Bounds on the magnetization curve of the spin-1/2 Heisenberg antiferromagnet on the triangle-decorated Shastry–Sutherland lattice, J = (1, 1, 1, 1, 1)

Spins 1/2 sit on the infinite Shastry–Sutherland lattice with an extra site joined to both ends of every bond. Its 2D cell has 14 sites (A1 to A4, B1 to B8, C1, C2), and A2(0,1) is A2 shifted by (0,1) cells. Each cell's 30 bonds form five symmetry classes:
class 1, J₁ = 1: A1–A2, A1–A2(0,1), A1–A3, A1–A3(−1,0), A2–A4, A2–A4(−1,0), A3–A4, A3–A4(0,1) (original bonds, making a connected net)
class 2, J₂ = 1: A1–B2, A1–B3, A2–B1, A2–B5, A3–B7, A3–B8, A4–B4(1,0), A4–B6 (making three-site paths)
class 3, J₃ = 1: A1–B5, A1–B8, A2–B3(0,−1), A2–B4, A3–B2(1,0), A3–B6(0,1), A4–B1, A4–B7 (making three-site paths)
class 4, J₄ = 1: A1–A4(−1,1), A2–A3 (original bonds, making dimers)
class 5, J₅ = 1: A1–C2, A2–C1, A3–C1, A4–C2(1,−1) (making three-site paths)
H = Σ J Sᵢ·Sⱼ − h Σ Sᶻᵢ counts each bond once, with ħ = 1. Bound the ground-state energy per site e at every h ≥ 0, and the field h* at which all spins become polarized.

Decimal bounds and ranges are rounded outwards (lower ends down, upper ends up). Gaps and the trial energy's size come from the rounded bounds.

Let c₁, c₂, c₃, c₄, c₅ be the mean of ⟨S·S⟩ over each class, and m that of ⟨Sᶻ⟩, which by site letter is m = (2/7)m(A) + (4/7)m(B) + (1/7)m(C). Then e = (4/7)c₁ + (4/7)c₂ + (4/7)c₃ + (1/7)c₄ + (2/7)c₅ − hm. A piece with total spin T has Tᶻ ≤ T, so any rising line under its levels, plotted against T, is an operator inequality in Tᶻ. Averaged over the piece's symmetry copies, it holds for these means in any state. S₁, S₂, … are a piece's spins as listed, and a sum of spins shares its letter with its quantum number.

The bond A1–A2 has levels −3/4, 1/4 at T = 0, 1, so c₁ ≥ max[−3/4, 2m(A) − 3/4].
The bond A1–B2 likewise gives c₂ ≥ max[−3/4, m(A) + m(B) − 3/4].
The bond A1–B5 likewise gives c₃ ≥ max[−3/4, m(A) + m(B) − 3/4].
The bond A1–A4(−1,1) likewise gives c₄ ≥ max[−3/4, 2m(A) − 3/4].
The bond A1–C2 likewise gives c₅ ≥ max[−3/4, m(A) + m(C) − 3/4].
(a) On the triangle {A1, A2, B5}, T = S₁+S₂+S₃ gives S₁·S₂ + S₁·S₃ + S₂·S₃ = (1/2)T(T+1) − 9/8. Its lowest level for each T is −3/4, 3/4 at T = 1/2, 3/2, and Tᶻ averages to 2m(A) + m(B). So
  c₁ + c₂ + c₃ ≥ max[−3/4, 3m(A) + (3/2)m(B) − 3/2].
(b) The triangle {A1, C2, A4(−1,1)} has the levels of (a), and Tᶻ averages to 2m(A) + m(C). So
  c₄ + 2c₅ ≥ max[−3/4, 3m(A) + (3/2)m(C) − 3/2].
(c) On the bow tie {A1, A2, B5, A3, B8}, K = S₂+S₃, L = S₄+S₅, M = K+L and T = S₁+M give S₁·M + S₄·S₅ + S₂·S₃ = (1/2)T(T+1) − (1/2)M(M+1) + (1/2)L(L+1) + (1/2)K(K+1) − 15/8. Its lowest level for each T is −3/2, −1, 3/2 at T = 1/2, 3/2, 5/2, and Tᶻ averages to 3m(A) + 2m(B). So
  2c₁ + 2c₂ + 2c₃ ≥ max[−3/2, (3/2)m(A) + m(B) − 7/4, (15/2)m(A) + 5m(B) − 19/4].

Minimizing e under these, with c₁ ≤ 1/4, c₂ ≤ 1/4, c₃ ≤ 1/4, c₄ ≤ 1/4, c₅ ≤ 1/4, |m(A)| ≤ 1/2, |m(B)| ≤ 1/2 and |m(C)| ≤ 1/2, gives a broken line:
h | optimal c₁, c₂, c₃, c₄, c₅ | optimal m(A), m(B), m(C) | e ≥
0 to 3/2 | 1/12, −5/12, −5/12, 1/12, −5/12 | −1/6, 1/2, 1/2 | −15/28 − (13/42)h
3/2 to 3 | −1/8, −1/4, −1/4, −1/4, −1/4 | 0, 1/2, 1/2 | −13/28 − (5/14)h
3 to 15/2 | −7/36, −7/36, −7/36, −7/36, −7/36 | 1/18, 1/2, 1/2 | −5/12 − (47/126)h
above 15/2 | 1/4, 1/4, 1/4, 1/4, 1/4 | 1/2, 1/2, 1/2 | 15/28 − (1/2)h
As e is concave in h, and its slope is at least −1/2, only the corners need proof, each by a positive combination of the inequalities:
  h = 0: e = (4/7)(c₁ + c₂ + c₃) + (1/7)(c₄ + 2c₅) ≥ −3/7 − 3/28 = −15/28
  h = 3/2: e = (4/7)(−m(B)) + (3/14)(−m(C)) + (1/7)(c₄ + 2c₅) + (1/7)(4c₁ + 4c₂ + 4c₃ − 3m(A) − 2m(B)) ≥ −2/7 − 3/28 − 3/28 − 1/2 = −1
  h = 3: e = (10/7)(−m(B)) + (3/14)(−m(C)) + (1/14)(2c₄ + 4c₅ − 6m(A) − 3m(C)) + (1/7)(4c₁ + 4c₂ + 4c₃ − 3m(A) − 2m(B)) ≥ −5/7 − 3/28 − 3/14 − 1/2 = −43/28
  h = 15/2: e = (24/7)(−m(B)) + (6/7)(−m(C)) + (2/7)(2c₁ + 2c₂ + 2c₃ − 6m(A) − 3m(B)) + (1/14)(2c₄ + 4c₅ − 6m(A) − 3m(C)) ≥ −12/7 − 3/7 − 6/7 − 3/14 = −45/14

Trial states give upper bounds. In the cone state the spins have azimuth 0° at A1, 120° at A2, 240° at A3, 0° at A4, 240° at B1, 120° at B2, 120° at B3, 240° at B4, 240° at B5, 240° at B6, 120° at B7, 120° at B8, 0° at C1, 240° at C2, advancing by 0° and 120° per cell along the axes, and one polar angle θ. So e ≤ −(15/56) sin²θ + (15/28) cos²θ − (1/2)h cos θ, which is least at cos θ = (14/45)h, up to 1.
State 1 has A1 and A4 down and the rest up: c₁ = −1/4, c₂ = 0, c₃ = 0, c₄ = 1/4, c₅ = 0 and m = 5/14, so e ≤ −3/28 − (5/14)h.
State 2 has A1 down and the rest up: c₁ = 0, c₂ = 1/8, c₃ = 1/8, c₄ = 0, c₅ = 1/8 and m = 3/7, so e ≤ 5/28 − (3/7)h.
State 3 has all spins up: c₁ = 1/4, c₂ = 1/4, c₃ = 1/4, c₄ = 1/4, c₅ = 1/4 and m = 1/2, so e ≤ 15/28 − (1/2)h.

The pieces are added one at a time below. Gaps are relative to 0.267, the size of the trial energy at h = 0. The last column is what the inequalities allow once e is at most the trial energy, before that is rounded.
h | e ≥ from bonds | with (a) | with (b) | with (c) | e ≤ | gap | m over its saturated value
0 | −1.608 | −0.750 | −0.536 | −0.536 | −0.267 (cone) | 101% | ≤ 0.79
2 | −2.036 | −1.322 | −1.250 | −1.179 | −0.821 (state 1) | 134% | 0.28 to 0.88
4 | −2.465 | −2.036 | −1.965 | −1.909 | −1.535 (state 2) | 140% | 0.50 to 0.96
6 | −3.036 | −2.750 | −2.679 | −2.655 | −2.464 (state 3) | 72% | 0.65 to 1.00

Above h = 15/2 the lower bound equals the polarized state's energy, so h* ≤ 15/2. The cone is lower than that state up to h = 45/14. Small tilts εu, with u = 5, −5, −5, 5, 0, 0, 0, 0, 0, 0, 0, 0, 1, −1 on A1, A2, A3, A4, B1, B2, B3, B4, B5, B6, B7, B8, C1, C2, do better. As Σ(uᵢ − uⱼ)² is 800, 200, 200, 0 and 144 by class, they change a cell's energy by ε²/2 times hΣSᵢuᵢ² − ΣJSᵢSⱼ(uᵢ − uⱼ)² = 51h − 336, which is negative for h < 112/17. So 6.588 ≤ h* ≤ 7.500.